Weighted cluster bounds for the ionic Hubbard model on the Kekulé honeycomb lattice at n = 1

Spin-½ electrons move on an infinite two-dimensional lattice with sites A, B, C, D, E and F in each cell. Each cell's bonds, with the far end's cell offset in brackets, are of two types:
  α (in hexagons): A–B, A–F, B–C, C–D, D–E, E–F, with t = 1
  β (between hexagons): A–D(1,0), B–E(0,1), F–C(1,−1), with t = 0.3
Each site has three bonds.

  H = −Σ_bonds t T_ij + Σ_sites [(U/2) q_i² + ε q_i],

with T_ij = Σ_σ (c†_iσ c_jσ + h.c.) and q_i = n_i − 1. Here U = 2; ε = −1 on A, C and E; ε = 1 on B, D and F. There is n = 1 electron per site, and e is the ground-state energy per site. How well do clusters of 2 to 8 sites, and stars, bound e from below?

Bounds are rounded outwards (lower ones down, upper ones up), and levels are rounded down unless marked “about”. Unless stated otherwise, gaps and percentages come from the printed numbers.

Single bonds. Sharing each site's terms equally among its bonds writes H as a sum of two-site operators h.
  α, 6 per cell (1 = A, 2 = B): h = −T_12 + (1/3)(q_1² + q_2²) − (1/3) q_1 + (1/3) q_2. Its covalent and two ionic singlets form [[0, −√2, −√2], [−√2, 0, 0], [−√2, 0, 4/3]]. With N = 0 to 4 electrons the lowest levels are 2/3, 1/3 − (1/3)√10 ≥ −0.7208, −1.7724, 1/3 − (1/3)√10 ≥ −0.7208 and 2/3.
  β, 3 per cell (1 = A, 2 = D): h = −0.3 T_12 + (1/3)(q_1² + q_2²) − (1/3) q_1 + (1/3) q_2. Its covalent and two ionic singlets form [[0, −0.3√2, −0.3√2], [−0.3√2, 0, 0], [−0.3√2, 0, 4/3]]. The levels are 2/3, 1/3 − (1/30)√181 ≥ −0.1152, −0.4769, 1/3 − (1/30)√181 ≥ −0.1152 and 2/3.
The minima add, so e ≥ [6 × (−1.7724) + 3 × (−0.4769)]/6 ≥ −2.0109.

Stars. Give each site its own terms and half of each of its bonds. Its neighbours then enter through a single orbital 2, with hopping ½√(Σt²).
  A, C and E: Σt² = 2 × 1² + 0.3², so h = −√0.5225 T_12 + q_1² − q_1, with lowest levels 2, 1 − 0.05√609 ≥ −0.2339, −1.1986, −0.05√209 ≥ −0.7229 and 0 for N = 0 to 4.
  B, D and F: Σt² = 2 × 1² + 0.3², so h = −√0.5225 T_12 + q_1² + q_1, with lowest levels 0, −0.05√209 ≥ −0.7229, −1.1986, 1 − 0.05√609 ≥ −0.2339 and 2 for N = 0 to 4.
So e ≥ [3 × (−1.1986) + 3 × (−1.1986)]/6 = −1.1986.

Upper bounds come from trial states. Uncorrelated sites, filled at random so as to minimize just the on-site terms, have energy 0. A Hartree–Fock state with no appreciable local spins and about equal densities on equivalent sites gives e ≤ −1.0728. Separate strips holding 7/9 of the bonds, in matrix-product states of bond dimension 50, give e ≤ −1.0972. A gap is the distance from a lower bound to −1.0972, relative to the energy 1.0972 gained over the uncorrelated sites.

Anderson's clusters. Averaging a ground state over the lattice's symmetries keeps its energy and gives equivalent terms equal means. The equivalent sites are A ~ C ~ E and B ~ D ~ F. So if a cluster operator h has the same total coefficient, for each type of term, as one cell of H − μ Σ q_i, then 6e = ⟨h⟩, which is at least the lowest level λ of h over all sectors of particle number and Sᶻ. Each bound has its own best μ, and a cluster's means refer to a mixture of the lowest states of h with the right density. The table gives the lower bound on e when each total is shared equally, and when the shares are optimized. Sites are named by position, so B10 is site B of cell (1,0).
row | sites | shape | bonds | largest sector | equal weights | optimized | gap | seconds
(a) | A00 B00 E01 | path | 1α 1β | 9 | −1.7734 | −1.7297 | 58% | <0.1
(b) | A00 B00 C00 E01 | star | 2α 1β | 36 | −1.2353 | −1.2058 | 9.9% | 0.1
(c) | A00 B00 C00 D00 E01 | tree | 3α 1β | 100 | −1.3163 | −1.1944 | 8.9% | 0.3
(d) | A00 B00 C00 D00 F00 E01 | tree | 4α 1β | 400 | −1.3285 | −1.1772 | 7.3% | 0.4
(e) | A00 B00 C00 D01 E01 F01 | tree | 4α 1β | 400 | −1.2829 | −1.1955 | 9.0% | 0.3
(f) | A00 B00 C00 D00 E00 F00 E01 | 6-ring, one dangling site | 6α 1β | 1225 | −1.1880 | −1.1508 | 4.9% | 1
(g) | A00 B00 C00 D00 D01 E01 F01 | tree | 5α 1β | 1225 | −1.2632 | −1.1898 | 8.4% | 2
(h) | A00 B00 C00 D00 E00 F00 D01 E01 | 6-ring, two dangling sites | 7α 1β | 4900 | −1.2453 | −1.1508 | 4.9% | 14
(i) | A00 B00 C00 F00 D01 E01 F01 D10 | tree | 5α 2β | 4900 | −1.2702 | −1.1854 | 8.0% | 14
With equal weights (c), (d), (e), (g), (h) and (i) each lose to some smaller cluster. Optimized, (d) with 6 sites beats every equal-weight row.

Number the sites as listed, from 1. Row (a) has bonds α 12, β 23. Its optimized weights, at μ = −0.63, round to
  h = −6 T_12 − 0.9 T_23 + 3 q_1² + 3 q_2² − 1.11 q_1 + 4.89 q_2.
With 0, 1, 2, … electrons the lowest levels are about 2.22, −5.63, −10.377, −10.378, −10.377, −1.87, 9.78. The proved minimum gives e ≥ −10.3782/6 = −1.7297.

Row (c) has bonds α 12 23 34, β 25. Its optimized weights, at μ = −0.39, round to
  h = −2.6 T_12 − 2.98 T_23 − 0.42 T_34 − 0.9 T_25 + 0.96 q_1² + 2.06 q_3² − 0.02 q_5² + 3.17 q_2² − 0.17 q_4² − 0.48 q_1 − 1.35 q_3 + 4.17 q_2.
The levels are about 3.66, −1.74, −5.74, −6.93, −7.163, −7.164, −7.169, −7.04, −6.69, −0.90, 8.34. The proved minimum gives e ≥ −7.1691/6 ≥ −1.1949. A separate certificate, not shown, has less rounded coefficients, and its own minimum over all particle numbers gives −1.1944.

Row (d) has bonds α 12 15 23 34, β 26. Its optimized weights, at μ = −0.31, round to
  h = −5.13(T_12 + T_23)/2 − 0.87(T_15 + T_34)/2 − 0.9 T_26 + 2.88(q_1² + q_3²)/2 + 0.12 q_6² + 2.97 q_2² + 0.03(q_4² + q_5²)/2 − 2.05(q_1 + q_3)/2 − 0.02 q_6 + 3.8 q_2 + 0.13(q_4 + q_5)/2.
The levels are about 4.14, −0.74, −4.74, −6.28, −6.84, −7.018, −7.063, −6.91, −6.73, −6.38, −5.88, −0.64, 7.86. The proved minimum gives e ≥ −7.0632/6 = −1.1772.

Row (f) has bonds α 12 16 23 34 45 56, β 27. In its certificate, at μ = −0.35, h is the sum over rows of the coefficient times the average of the operators.
operators | equal share | mean at equal shares (uncertified) | optimized coefficient, rounded
T_ij on α bonds, total −6:
  T_12, T_23 | 1/3 | 1.03 | −3.97
  T_16, T_34 | 1/3 | 1.26 | −1.32
  T_45, T_56 | 1/3 | 1.18 | −0.71
q_i² on A, C and E, total 3:
  q_1², q_3² | 1/2 | 0.50 | 2.63
  q_5² | 1/4 | 0.50 | 0.38
  q_7² | 1/4 | 0.39 | −0.01
q_i² on B, D and F, total 3:
  q_2² | 1/3 | 0.49 | 2.31
  q_4², q_6² | 2/3 | 0.50 | 0.69
q_i on A, C and E, total −1.95:
  q_1, q_3 | 1/2 | 0.37 | −1.79
  q_5 | 1/4 | 0.36 | −0.19
  q_7 | 1/4 | 0.33 | 0.03
q_i on B, D and F, total 4.05:
  q_2 | 1/3 | −0.33 | 3.05
  q_4, q_6 | 2/3 | −0.37 | 1
The terms that leave no choice add −0.9 T_27.
The levels are about 3.90, −0.14, −3.50, −5.00, −5.80, −6.52, −6.907, −6.906, −6.903, −6.12, −5.30, −4.13, −2.90, 1.36, 8.10. The proved minimum gives e ≥ −6.9069/6 ≥ −1.1512. A separate certificate with less rounded coefficients gives −1.1508. Equal weights let ⟨T_16⟩ exceed ⟨T_12⟩ by 0.23, and the optimum brings both to about 1.17.

Reweighting (f) gains 0.0372, or 41% of its gap at equal weights. By the unrounded bounds of separate runs, reweighting only T_ij gives 30% of that gain, only q_i² gives 8% and only q_i gives 2%. Reweighting all but T_ij gives 18%, all but q_i² gives 50% and all but q_i gives 45%.

The gap 0.0536 of (f) splits among the terms of H by the difference of their uncertified means:
term | coefficient per site | mean in the bound | in the best trial state | part of the gap
T_ij on α bonds | −1 | 1.1725 | 1.1989 | −0.026
T_ij on β bonds | −0.15 | 0.6594 | 0.0793 | 0.087
q_i² on A, C and E | 0.5 | 0.4837 | 0.4973 | 0.007
q_i² on B, D and F | 0.5 | 0.4933 | 0.4973 | 0.002
q_i on A, C and E | −0.5 | 0.3679 | 0.3838 | −0.008
q_i on B, D and F | 0.5 | −0.3679 | −0.3838 | −0.008

Result: −1.1508 ≤ e ≤ −1.0972, a gap of 4.9%. The lower bound comes from the separate certificate for row (f). The best mean-field energy found, −1.0728, is too high by 0.0244 to 0.0780.